A Delsarte–Yudin test of the tensor product of simplices with 3 and 7 vertices as a ground state of exp(−4r²) on S¹¹

N = 21 classical particles lie on the unit sphere in ℝ¹², and r is the chord between two. The energy E sums exp(−4r²) over all 210 pairs, and E₀ is its minimum. The candidate is the tensor products of unit vectors to the vertices of regular simplices of 3 and 7 points.

Bounds are rounded outwards (lower ones down, upper ones up). Unlike other decimals, differences from a bound (also as percentages) use its printed value, and shares of the slack are rounded so that they add up.

Inner products multiply. Changing a factor contributes −1/2 and −1/6 respectively, in 2 and 6 ways.

With t = x·y = 1 − r²/2, a pair has f(t) = exp(8t − 8). The zonal polynomials of S¹¹ are P₁ = t, P₂ = (12t² − 1)/11, P₃ = (14t³ − 3t)/11, P₄ = (224t⁴ − 84t² + 3)/143, P₅ = (288t⁵ − 160t³ + 15t)/143, … Decimals are calculated from unrounded values, and then rounded.
t | partners n | f | P₂ | P₃ | P₄ | P₅
−1/2 | 2 | 6.1442×10⁻⁶ | 2/11 | −1/44 | −4/143 | 7/286
−1/6 | 6 | 8.8427×10⁻⁵ | −2/33 | 47/1188 | 68/11583 | −97/7722
1/12 | 12 | 0.00065339 | −1/12 | −19/864 | 11/648 | 7/864
So E/N = ½ Σ n f = 0.0041918. The candidate's structure factors S_k = 1 + Σ n P_k are S₁ = 0, S₂ = 0, S₃ = 245/264, S₄ = 1015/858, S₅ = 1225/1144, so it's a 2-design. Any configuration's S_k are sums of squares, and for h = Σ c_k P_k,
2E/N = 21c₀ − h(1) + Σ n (f − h) + Σ_(k≥1) c_k S_k.
A bound needs h ≤ f and c₁, c₂, … ≥ 0.

Interpolating f at its own −1/2, −1/2, −1/6, −1/6, 1/12, 1/12 gives Newton coefficients 6.1442×10⁻⁶, 4.9154×10⁻⁵, 0.00059308, 0.0023659, 0.010133, 0.024832, and h = 0.0019888 + 0.010422 P₁ + 0.024273 P₂ + 0.033069 P₃ + 0.026284 P₄ + 0.01233 P₅. It proves E₀/N ≥ −0.03331, and misses the candidate by (c₃S₃ + c₄S₄ + c₅S₅)/2 ≈ 0.0375.

In an ideal 2-design, the 20 partners would have Σt = −1, Σt² = 3/4. Radau quadrature puts them at −1 and the root of 76t + 1, with weights 0.75, 19.25. The divided differences of f at −1, −1/76, −1/76 are
order 0: 1.1254×10⁻⁷, 0.00030195, 0.00030195
order 1: 0.00030586, 0.0024156
order 2: 0.0021378
Newton's products expand as
t + 1 = 1 + P₁
(t + 1)(t + 1/76) = 11/114 + (77/76) P₁ + (11/12) P₂
So h = 0.00051225 + 0.0024718 P₁ + 0.0019597 P₂. The slack f − h = (t + 1)(t + 1/76)² f⁽³⁾(ξ)/6 is nonnegative, like every derivative of f. Hence E₀/N ≥ (21c₀ − h(1))/2 ≈ (21 × 0.00051225 − 0.0049438)/2, and
0.00290 ≤ E₀/N ≤ 0.00420.

These bounds differ by 0.00130, which is 31% of the upper bound. Of the slack, 29.1% comes from t = −1/2, 24.9% from t = −1/6 and 46.0% from t = 1/12. The candidate is not a ground state: numerical descent reaches a verified E/N ≤ 0.00306, which is below the candidate's E/N by 0.00113, or 87% of the gap. So 0.00290 ≤ E₀/N ≤ 0.00306.

Lower degrees give 0.0022 (degree 1, contacts at −0.05).